16 s and d bosons between the O(6) and SU(3) limits: the lowest L = 8 level

In the interacting boson model of a nucleus, 16 bosons occupy one s and five d states. With n_d the number of d bosons, d̃_m = (−1)^m d_(−m) and T_k = [d† × d̃] coupled to rank k,
H = −Q·Q, Q = d†s + s†d̃ − 0.6 (√7/2) T₂,
in units of the quadrupole strength. Bound E, the lowest energy with angular momentum L = 8.

After allowing for any numerical error, bounds are rounded outwards (lower ones down, upper ones up), and gaps come from the printed numbers. In the pair matrices, diagonal elements are rounded down, and the others away from zero.

Q = 0.4 Q′ + 0.6 Q″ mixes generators of O(6) and SU(3), so Q·Q = 0.4 Q′·Q′ + 0.6 Q″·Q″ − 0.42 T₂·T₂. In the labels σ of O(6) and τ of O(5), Q′·Q′ = σ(σ + 4) − τ(τ + 3), while Q″·Q″ = C/2 − 3L(L + 1)/8 with the SU(3) Casimir C = λ² + μ² + λμ + 3λ + 3μ, and T₂·T₂ = [4n_d(n_d + 5) − 4τ(τ + 3) + L(L + 1)]/14. So at L = 8, H = f − 0.4 σ(σ + 4) − 0.3 C, with f = 0.6 n_d + 0.12 n_d² + 0.28 τ(τ + 3) + 18.36, and E is at least the sum of the parts' minima. This L allows τ = 4, 5, 6, 7, 8, … with n_d = τ, τ + 2, …, and f is least at n_d = 4, τ = 4. With σ ≤ 16 and C ≤ 32·35 (at λ = 32, μ = 0), E ≥ 30.52 − 128 − 336 ≥ −433.48. The first two parts both conserve τ, and together are tridiagonal in n_d, since σ(σ + 4) = 16·20 − P†P with P = d̃·d̃ − s². At τ = 4 the diagonal is (−44.68, −47.48, −42.92, −31, −11.72, 14.92, 48.92) and the off-diagonal −0.4·(√3432, √5400, √5712, √4560, √2520, √552), with no eigenvalue below −89.97. Next, τ = 5 has none below −85.74, τ = 6 none below −80.75 and τ = 7 none below −74.99, nor do the remaining τ. So E ≥ −89.97 − 336 ≥ −425.97.

H is also a sum over 120 pairs, once one-body terms are shared among 15 partners. On the pair states (s², d²) of spin 0, (sd, d²) of spin 2 and d² of spin 4, the pair Hamiltonian, rounded so that its lowest eigenvalues can only fall, is [−0.6667, −4.4722; −4.4722, −1.4774], [−2.442, 2.245; 2.245, 0.0526] and −0.5774, with lowest eigenvalues ≥ −5.5626, −3.763 and −0.5774. So E ≥ 120·(−5.5626) ≥ −667.52. Fixing ⟨L·L⟩ = 72 gives −428.57. That optimum is no state, since its unrounded moments give ⟨|d†s − s†d̃|²⟩ ≈ −287 and ⟨T₃·T₃⟩ ≈ −52.

Squares of one-body operators can't be negative, so they can be subtracted from H first, as can any multiple of L·L − 72, which vanishes in this sector. The best choice, rounded, is O₁†·O₁ + 0.3466 (L·L − 72), with O₁ = −0.216 d†s + 0.271 s†d̃ + 0.029 (√7/2) T₂. The pair matrices become [−0.4899, −4.2104; −4.2104, 2.5996], [−2.5134, 2.2421; 2.2421, 2.0535] and −3.4303, with lowest eigenvalues ≥ −3.43, −3.4302 and −3.4303. So E ≥ 120·(−3.4303) ≥ −411.64. Unrounded, the bound is −411.61. Reoptimized, it falls to −412.74 without the squares of rank 2, while any other one kind can be left out to these digits.

The lowest L = 8 states of the three symmetry limits, and diagonalization (602 states), give upper bounds. The relaxations' moments are uncertified.
source | bound on E | ⟨n_d⟩ | ⟨n_d²⟩ | ⟨Q·Q⟩
U(5) vibrator | ≤ −164.67 | 4.00 | 16.00 | 164.68
O(6) γ-soft rotor | ≤ −309.12 | 7.88 | 65.74 | 309.13
SU(3) rotor | ≤ −401.76 | 10.71 | 118.09 | 401.77
diagonalization | ≤ −408.18 | 9.64 | 96.54 | 408.18
with squares (30 ms) | ≥ −411.61 | 9.48 | 99.64 | 411.60
pairs and L·L (20 ms) | ≥ −428.57 | 8.93 | 142.88 | 428.56
So −411.61 ≤ E ≤ −408.18, with the lower bound from the unrounded squares, which aren't printed. Relative to the quadrupole energy 408.18, the gaps are 6.2% for the separate Casimirs, 4.4% for the tridiagonal bound, 5.0% for pairs with ⟨L·L⟩ fixed and 0.84% with squares. Those last two fix only the mean of L·L, and mixing 3/44 of the true L = 32 level into the L = 0 one meets that at the energy (3/44)·(−69.28) + (41/44)·(−434.12) ≈ −409.24, which no positivity condition could exclude.

Two lower bounds and the upper bound, for even L up to 8:
L | tridiagonal | with squares | E ≤
0 | −454.07 | −436.42 | −434.12
2 | −451.16 | −434.37 | −431.95
4 | −445.51 | −429.57 | −426.89
6 | −437.12 | −422.00 | −418.96
8 | −425.97 | −411.61 | −408.18
E(2) − E(0) lies between −0.25 and 4.47, so these bounds don't order the two.